H₅⁴⁺ as an irregular planar cluster, lowest π state: a lower bound from the local energy, built term by term

An electron moves around these fixed nuclei, with positions (x, y, z) in bohr:
  1: charge 1 at (−6.7, 1.1, 0)
  2: charge 1 at (1.4, −1, 0)
  3: charge 1 at (−3.5, −4.4, 0)
  4: charge 1 at (1.5, 6.9, 0)
  5: charge 1 at (7.3, −2.4, 0)
E is the lowest level that is odd in z. In atomic units, without the constant repulsion between the nuclei, H = −∇²/2 + V, where V is the sum over the nuclei of −(charge)/(distance from the nucleus). The lowest such state is χ = z times a positive function, as it has no nodes beyond those that its symmetry forces. Since ∇²χ = 0, ∇²(χf) = χΔf, where Δf = ∇²f + 2∇χ·∇f/χ.
A variational calculation with many Gaussians gives E ≈ −0.6629 (computed). The task is to prove a lower bound without a basis set.

Terms that are alike share a coefficient, and are written as sums:
  Σ is over all the nuclei
  Σ_A is over nucleus 1
  Σ_B is over nucleus 2
  Σ_C is over nucleus 3
  Σ_D is over nucleus 4
  Σ_F is over nucleus 5
  Σ_K is over the pair (2, 3), 6.0 apart
  Σ_T is over the triple (1, 2, 3)
Inside a sum, a, b and d are the electron's distances from the first, second and third nucleus. So |∇a| = 1 and Δa = 4/a, and c = ∇a·∇b is the cosine of the angle between the directions to the two nuclei. Also r² = x² + y² + z².

The local energy of φ = χ exp(−S) is
  W = Hφ/φ = V + ΔS/2 − |∇S|²/2.
For any state ψ of this symmetry, integration by parts gives ⟨ψ|H − W|ψ⟩ = ∫|∇ψ − ψ∇φ/φ|²/2 ≥ 0, so E ≥ inf W (Barta's inequality). Here S must be finite inside the region. It may have cusps, but no kink across a surface, which would add a delta function to W. W is concave in the coefficients of S, so optimizing them is a convex problem with one constraint for each configuration, and only a few constraints are active. Adding a multiple of f to S changes W at the rate Δf/2 − ∇S·∇f. It can raise the best bound by at most its coefficient times the sum of these rates, weighted by the active constraints' Lagrange multipliers. Limits are for ε → 0⁺. Where W diverges, the constraint is that its leading coefficient is not negative, and the rates are those of that coefficient. The rates use the printed coefficients. Multipliers and optimized values are only computed. The multipliers add up to 1, apart from those where W diverges, and negligible ones are left out. “Proved” means that W ≥ the bound was verified for all configurations by interval arithmetic on boxes, with 1/r as a coordinate far away, and with each pole bounded through its coefficient. Proved bounds are rounded down, and the gaps and their percentages come from the bounds and E as printed.

Start with S = α Σ_A(a) + β Σ_B(a) + γ Σ_C(a) + δ Σ_D(a) + η Σ_F(a), a product of orbitals on all the nuclei. W's poles at the nuclei must not be negative, so α ≥ 1/2, β ≥ 1/2, γ ≥ 1/2, δ ≥ 1/2 and η ≥ 1/2. But far away all the ∇a are parallel, so |∇S|² tends to at least 25/4, and the best bound is only −25/8. S needs each cusp only near its own nucleus.

Each new term comes from a scan of simple ones, with additive constants sized from the variational calculation. Every candidate in turn is added, with all the coefficients roughly optimized, and one is picked by how close its bound comes to the computed E, with a penalty for a long formula. The other candidates shown are sampled afterwards, favouring those that gain, but leaving out any that beat it or nearly tie. Pairs of the candidates shown are tried too, though some may be skipped. A pair is kept only if it looks clearly better than those tried that include the term picked and have no tiny coefficient. The search also tries dropping a term that it added earlier. These tries are reported only when they are adopted.

Round 1. About 380 candidates are tried for a term ζf, including these:
  f = Σ_K((a − b)²), Δf = Σ_K(20 − 8a/b − 8b/a − 4c).
  f = ln(30 + r²), Δf = 10/(30 + r²) − 4r²/(30 + r²)².
  f = ln(Σ(exp(−0.5a))), for which, with m for the sum, ∇m = Σ((−0.5 exp(−0.5a))∇a), Δm = Σ((0.25 − 2/a) exp(−0.5a)) and Δf = Δm/m − |∇m|²/m².
  f = ln(10 + r²), Δf = 10/(10 + r²) − 4r²/(10 + r²)².
With all the coefficients optimized again:
  f | best ζ | bound
  Σ_K((a − b)²) | −0.039 | −1.459
  ln(30 + r²) | no gain (meaning under about 1% of what is left to gain)
  ln(Σ(exp(−0.5a))) | −0.96 | −0.684
  ln(10 + r²) | no gain
Keep ln(Σ(exp(−0.5a))), so that S = α Σ_A(a) + β Σ_B(a) + γ Σ_C(a) + δ Σ_D(a) + η Σ_F(a) + ζ ln(Σ(exp(−0.5a))).
With ζ = −0.96, η = 0.12, δ = 0.07, γ = 0.113, β = 0.077 and α = 0.1, E ≥ −0.686 is proved, which leaves a gap of 0.023 to the computed E.
At the optimum, the active constraints are:
  (1) (−1, −0.7, 2.9), 3.8 from nucleus 2: multiplier 0.31
  (2) (3, 0.9, 0), 2.5 from nucleus 2: multiplier 0.26
  (3) (−6.9, −4.3, 0), 3.4 from nucleus 3: multiplier 0.24
  (4) (1.2, −3.6, 0.1), 2.6 from nucleus 2: multiplier 0.19

Round 2. About 370 candidates are tried for a term κf, including these:
  f = Σ_F(ln(10 + a)), Δf = Σ_F(4/(a(10 + a)) − 1/(10 + a)²).
  f = ln(Σ_A(exp(−0.6a)) + 1.5 Σ_B(exp(−0.6a)) + Σ_C(exp(−0.6a)) + Σ_D(exp(−0.6a)) + Σ_F(exp(−0.6a))).
  f = z²/(30 + r²)², Δf = 6/(30 + r²)² − 36z²/(30 + r²)³ + 24r²z²/(30 + r²)⁴.
  f = Σ_T(abd/(a + b + d)³).
  f = ln(Σ_A(exp(−0.6a)) + 0.7 Σ_B(exp(−0.6a)) + Σ_C(exp(−0.6a)) + Σ_D(exp(−0.6a)) + Σ_F(exp(−0.6a))).
  f = Σ_C(ln(3 + a²)), Δf = Σ_C(10/(3 + a²) − 4a²/(3 + a²)²).
With all the coefficients optimized again:
  f | rates at (1), (2), (3), (4) | weighted sum | best κ | bound
  Σ_F(ln(10 + a)) | −0.0055, 0.024, −0.026, 0.019 | 0.0019 | 1.4 | −0.6829
  ln(Σ_A(exp(−0.6a)) + 1.5 Σ_B(exp(−0.6a)) + Σ_C(exp(−0.6a)) + Σ_D(exp(−0.6a)) + Σ_F(exp(−0.6a))) | 0.041, −0.12, 0.12, −0.097 | −0.0081 | −0.18 | −0.6841
  z²/(30 + r²)² | −0.0012, 0.0019, 0.00032, 0.0015 | 0.00048 | 0.91 | −0.6843
  Σ_T(abd/(a + b + d)³) | −0.0014, 0.00096, −0.00055, 0.00036 | −0.00025 | −1.3 | −0.6844
  ln(Σ_A(exp(−0.6a)) + 0.7 Σ_B(exp(−0.6a)) + Σ_C(exp(−0.6a)) + Σ_D(exp(−0.6a)) + Σ_F(exp(−0.6a))) | 0.0585, −0.0885, 0.116, −0.0662 | 0.010 | 1.0 | −0.6787
  Σ_C(ln(3 + a²)) | 0.0029, −0.075, −0.092, 0.12 | −0.018 | −0.15 | −0.6825
Keep ln(Σ_A(exp(−0.6a)) + 0.7 Σ_B(exp(−0.6a)) + Σ_C(exp(−0.6a)) + Σ_D(exp(−0.6a)) + Σ_F(exp(−0.6a))), so that S = α Σ_A(a) + β Σ_B(a) + γ Σ_C(a) + δ Σ_D(a) + η Σ_F(a) + ζ ln(Σ(exp(−0.5a))) + κ ln(Σ_A(exp(−0.6a)) + 0.7 Σ_B(exp(−0.6a)) + Σ_C(exp(−0.6a)) + Σ_D(exp(−0.6a)) + Σ_F(exp(−0.6a))).
With κ = 1, ζ = −2.24, η = 0.09, δ = 0.07, γ = 0.12, β = 0.075 and α = 0.07, E ≥ −0.6793 is proved, which leaves a gap of 0.016.
At the optimum, the active constraints are:
  (1) (1.98, −0.46, 2.45), 2.6 from nucleus 2: multiplier 0.52
  (2) (−2, −2.1, 2.9), 4.0 from nucleus 3: multiplier 0.35
  (3) (−5.9, −5.1, 0), 2.5 from nucleus 3: multiplier 0.13

Round 3. About 350 candidates are tried for a term νf, including these:
  f = z²/(30 + r²)².
  f = ln(Σ_A(exp(−0.4a)) + Σ_B(exp(−0.4a)) + 0.5 Σ_C(exp(−0.4a)) + Σ_D(exp(−0.4a)) + Σ_F(exp(−0.4a))).
  f = z²/(10 + r²)², Δf = 6/(10 + r²)² − 36z²/(10 + r²)³ + 24r²z²/(10 + r²)⁴.
  f = Σ_K(ln(a + b)), Δf = Σ_K(4/(a(a + b)) + 4/(b(a + b)) − 2(1 + c)/(a + b)²).
With all the coefficients optimized again:
  f | rates at (1), (2), (3) | weighted sum | best ν | bound
  z²/(30 + r²)² | −0.00068, −0.00054, 0.00036 | −0.00050 | −2.8 | −0.6780
  ln(Σ_A(exp(−0.4a)) + Σ_B(exp(−0.4a)) + 0.5 Σ_C(exp(−0.4a)) + Σ_D(exp(−0.4a)) + Σ_F(exp(−0.4a))) | −0.020, 0.022, 0.059 | 0.0050 | 1.1 | −0.6743
  z²/(10 + r²)² | −0.0034, −0.0014, 0.00060 | −0.0022 | −0.42 | −0.6782
  Σ_K(ln(a + b)) | −0.015, 0.0068, −0.069 | −0.014 | −0.25 | −0.6758
Keep ln(Σ_A(exp(−0.4a)) + Σ_B(exp(−0.4a)) + 0.5 Σ_C(exp(−0.4a)) + Σ_D(exp(−0.4a)) + Σ_F(exp(−0.4a))), so that S = α Σ_A(a) + β Σ_B(a) + γ Σ_C(a) + δ Σ_D(a) + η Σ_F(a) + ζ ln(Σ(exp(−0.5a))) + κ ln(Σ_A(exp(−0.6a)) + 0.7 Σ_B(exp(−0.6a)) + Σ_C(exp(−0.6a)) + Σ_D(exp(−0.6a)) + Σ_F(exp(−0.6a))) + ν ln(Σ_A(exp(−0.4a)) + Σ_B(exp(−0.4a)) + 0.5 Σ_C(exp(−0.4a)) + Σ_D(exp(−0.4a)) + Σ_F(exp(−0.4a))).
With ν = 1.1, κ = 1.7, ζ = −3.89, η = 0.12, δ = 0.062, γ = 0.093, β = 0.076 and α = 0.112, E ≥ −0.6745 is proved, which leaves a gap of 0.012.

So far, S = 0.112 Σ_A(a) + 0.076 Σ_B(a) + 0.093 Σ_C(a) + 0.062 Σ_D(a) + 0.12 Σ_F(a) − 3.89 ln(Σ(exp(−0.5a))) + 1.7 ln(Σ_A(exp(−0.6a)) + 0.7 Σ_B(exp(−0.6a)) + Σ_C(exp(−0.6a)) + Σ_D(exp(−0.6a)) + Σ_F(exp(−0.6a))) + 1.1 ln(Σ_A(exp(−0.4a)) + Σ_B(exp(−0.4a)) + 0.5 Σ_C(exp(−0.4a)) + Σ_D(exp(−0.4a)) + Σ_F(exp(−0.4a)))
gives E ≥ −0.6745. The gap is 1.7% of the binding energy, −E.

The search went further. Those steps are left out, as each gained little or was not proved, but they did lead to a better bound. The best one proved is E ≥ −0.6735, which leaves a gap of 0.011, and comes from
  S = 0.205 Σ_A(a) + 0.0711 Σ_B(a) + 0.086 Σ_C(a) + 0.058 Σ_D(a) + 0.13 Σ_F(a) − 3.7 ln(Σ(exp(−0.5a))) + 1.6 ln(Σ_A(exp(−0.6a)) + 0.7 Σ_B(exp(−0.6a)) + Σ_C(exp(−0.6a)) + Σ_D(exp(−0.6a)) + Σ_F(exp(−0.6a))) + ln(Σ_A(exp(−0.4a)) + Σ_B(exp(−0.4a)) + 0.5 Σ_C(exp(−0.4a)) + Σ_D(exp(−0.4a)) + Σ_F(exp(−0.4a))) − 1.4 Σ_A(ln(10 + a)).